The spin of six strongly repelling electrons on a seven-site cluster with 15 bonds

The seven sites have one orbital each, and the 15 bonds are 1–2–3–4–5–6, 1–3, 1–4, 1–5, 2–5, 2–6, 3–5, 3–6, 3–7, 4–7 and 5–7. The Hamiltonian is H = −t Σ hᵢⱼ + U Σ nᵢ↑nᵢ↓, where hᵢⱼ = Σσ (c†ᵢσ cⱼσ + h.c.) hops along a bond. Here t = −1, so energies are in units of |t|.

This finite Hubbard model holds six electrons, and E(S) is its lowest energy with total spin S. Which spin does the ground state have at large U, and from which U on can that be proved?

Each U that suffices for the proof is rounded up (after a tiny safety margin that can shift even round values), as are bounds marked ≤, and any U up to which a trial state wins is rounded down. Ratios and percentages come from the printed numbers.

The one-electron levels are −2, −1.64002, −1 (twice), 0.13536, 1 and 4.50466. The fully polarized state fills the lowest six, for an energy of −4.5047 at any U. There is one hole, and the product of the matrix elements −t is positive around every loop, so Nagaoka's theorem puts that state among the lowest at U = ∞. Let T be the hopping, P project on states with no doubly occupied site, and Q = 1 − P. At U = ∞ only PTP is left.

S | multiplets in P | in Q | lowest of T | lowest of PTP
0 | 35 | 455 | −9.2800 | −3.5409
1 | 63 | 525 | −9.2800 | −4.0517
2 | 35 | 105 | −7.5047 | −4.3050
3 | 7 | 0 | −4.5047 | −4.5047

The septet wins at U = ∞, and since that state feels no repulsion, its energy E* ≈ −4.5047 is an upper bound at every U. For another spin, let γ be the height of PTP above E*, and κ the depth of T below E*, so that Q(H − E*)Q ≥ U − κ. With B = QTP, the Schur complement shows that this spin lies above E* once U > κ + ‖B(PTP − E*)⁻¹B†‖, and more crudely once U > κ + ‖B‖²/γ. For S = 2 the crude value is about 3.0000 + 20.00/0.1997. Keeping all of QHQ gives the exact U at which the spin passes E*. Each value is rounded up and verified (0.2 s in all), and covers every larger U.

S | κ | γ | ‖B‖² | U that suffices: crude | with the resolvent | with all of QHQ
0 | 4.7753 | 0.9638 | 28.84 | 34.7 | 21 | 14.4
1 | 4.7753 | 0.4530 | 25.57 | 61.3 | 25.7 | 19.5
2 | 3.0000 | 0.1997 | 20.00 | 104 | 27.4 | 23

So the ground state is a septet for every U ≥ 23. The crude test asks for 4.5 times that, and the resolvent for 1.19 times. Trial states show where full polarization fails. Moving the top electron to the lowest orbital with its spin reversed gains 3.0000, and costs U times the double occupancy Σ⟨nᵢ↑⟩⟨nᵢ↓⟩ = 0.865×0.200 + 2×0.777×0.200 + 2×0.667×0.200 ≈ 0.751. A Gutzwiller factor g on the doubly occupied amplitudes trades one for the other.

g | ⟨T⟩ − E* ≤ | double occupancy ≤ | beats E* for U <
1 | −2.9999 | 0.75050 | 3.99
0.7 | −2.8274 | 0.59578 | 4.74
0.5 | −2.3232 | 0.42922 | 5.41
0.3 | −1.1712 | 0.21304 | 5.49
0.2 | −0.2907 | 0.10740 | 2.70
0.1 | 0.7293 | 0.02921 | never

The best state with one reversed spin beats E* up to U = 22.9. The threshold for full polarization therefore lies between 22.9 and 23. The table's best Gutzwiller state gets to 24% of the latter. Uncertified values of E(S) − E*, for the spins that depend on U, are:

U | S = 0 | S = 1 | S = 2
1 | −3.739 | −3.720 | −2.295
2 | −2.908 | −2.847 | −1.703
5 | −1.393 | −1.270 | −0.721
10 | −0.380 | −0.399 | −0.260
20 | 0.263 | 0.013 | −0.030
50 | 0.680 | 0.274 | 0.108
100 | 0.821 | 0.363 | 0.154

Other electron numbers N < 7 go the same way.

N | E* | other S | κ | γ | ‖B‖² | U with the resolvent | with all of QHQ
2 | −3.6400 (S = 1) | 0 | 0.3600 | 0.2466 | 18.89 | 7.64 | 3.64
3 | −4.8359 (S = 1/2) | 3/2 | −0.1959 | 0.1959 | 0.00 | 0 | 0
4 | −5.6400 (S = 2) | 0 | 1.6400 | 0.2014 | 25.75 | 22.6 | 18.2
4 | the same | 1 | 1.0000 | 0.2001 | 21.93 | 16.7 | 12.8
5 | −5.5047 (S = 5/2) | 1/2 | 2.7753 | 0.4529 | 27.12 | 15.8 | 11.1
5 | the same | 3/2 | 2.1353 | 0.1476 | 21.70 | 39 | 34.6